Completing the square for H₄³⁺ as a rhombus

Nuclei 1,2 (charge 1) are at height z = 0, 1 from the z axis, at azimuths 0° and 180°; nucleus 3 (charge 1) is at (0,0,1.2); nucleus 4 (charge 1) is at (0,0,−1.2). They are held fixed. An electron in ℝ³, at distances r₁, …, r₄ from them, has H = −½Δ − 1/r₁ − 1/r₂ − 1/r₃ − 1/r₄ in atomic units. We bound its ground energy E from below by an inequality that holds point by point.

Bounds are rounded outwards (lower ones down, upper ones up). Gaps, and the percentages of them closed, come from the printed numbers.

For any real vector field F, ‖∇ψ + Fψ‖² ≥ 0 shows that E is at least the infimum of W = V + ½div F − ½|F|², V being H's potential. With unit vectors uᵢ pointing away from the nuclei, div uᵢ = 2/rᵢ. So F = u₁ + u₂ + u₃ + u₄ cancels V exactly, but reaches |F| = 4 far away and proves only E ≥ −8.

The point group D₂h makes the sites within {1,2} and {3,4} equivalent. The distances are
site | to 1 | to 2 | to 3 | to 4
1 | 0 | 2 | 1.56 | 1.56
3 | 1.56 | 1.56 | 0 | 2.4

Keep those cusps but let F = Σ fᵢuᵢ weaken with tᵢ = rᵢ/(rᵢ + 1.5). Then V + ½div F = Σ [(fᵢ − Zᵢ)/rᵢ + ½uᵢ·∇fᵢ], Zᵢ being the charges. Tuning the coefficients, and then searching among round ones nearby, gives
f₁ = 1 − 1.5t₁ − 2.5t₁² − 0.5t₁t₂ + 2t₁(t₃+t₄),
f₃ = 1 − 1.5t₃ − 2.5t₃² + 2t₃(t₁+t₂) − 0.5t₃t₄,
and the others by symmetry. Far away every t is 1, so Σ fᵢ = 2×0.5 + 2×0.5 = 2 and W = −2. At some nearer points, in floating point, with W from the two rounded columns before it:
point | all tᵢ | all fᵢ | V + ½div F | ½F² | W
centroid | 0.40 0.40 0.44 0.44 | 0.63 0.63 0.45 0.45 | −2.501 | 0.000 | −2.501
midway 1–3 | 0.34 0.52 0.34 0.55 | 0.72 0.39 0.69 0.26 | −2.280 | 0.173 | −2.453
1.5 beyond 1, seen from the centroid | 0.50 0.70 0.65 0.65 | 0.75 0.37 0.32 0.32 | −0.894 | 1.433 | −2.327
1.5 beyond 3, seen from the centroid | 0.66 0.66 0.50 0.72 | 0.32 0.32 0.76 0.33 | −0.833 | 1.443 | −2.276
At a nucleus W stays finite, but can depend on the direction of approach: −2.32 ± 0.20 at 1 and −2.23 ± 0.09 at 3. The lowest value that a search finds is −2.722, at the distances 0.55, 2.1, 1.7, 1.7 from the nuclei. Points prove nothing between them, so interval arithmetic covers space, up to symmetry, with about 20000 boxes, and proves W ≥ −2.73 in all of them and beyond. Hence E ≥ −2.73.

W is concave in the coefficients, so tuning them is a convex problem. The proved floors below come from unrounded coefficients, tuned with a penalty on their size and a margin far away to spare boxes; the last column is the optimum without those, on sample points and uncertified. If ten million boxes give no proof, the penalty is raised, and the table counts only the last try. Gaps are measured from the top of −2.55809 ≤ E ≤ −2.55734, which 19 Sturmian shells give in 2.4 s.
terms in fᵢ | coefficients | E ≥ | gap/(−E) | boxes | time | optimum
tᵢ | 2 | −4.25 | 66% | 1000 | 0.3 s | −4.23
up to tᵢ² | 4 | −3.73 | 46% | 3000 | 0.4 s | −3.67
up to tᵢ⁴ | 8 | −2.99 | 17% | 60000 | 0.7 s | −2.97
up to tᵢ², tᵢtⱼ | 8 | −2.659 | 4.0% | 400000 | 2.3 s | −2.648
up to tᵢ³, tᵢtⱼ | 10 | −2.596 | 1.5% | 1000000 | 5.5 s | −2.595
up to tᵢ⁴, tᵢtⱼ, tᵢ²tⱼ, tᵢtⱼ² | 20 | −2.571 | 0.53% | 4000000 | 15 s | −2.570

From the optimum −3.67, two more powers of tᵢ close 63% of the gap, and the products tᵢtⱼ instead close 92%. Leaving out one product and its symmetric partners lowers the optimum −2.648 to −2.758 for t₁t₃ (1.56 apart) and −2.674 for t₃t₄ (2.4 apart), but widens the fourth row's optimal gap by under a fifth for t₁t₂ (2 apart).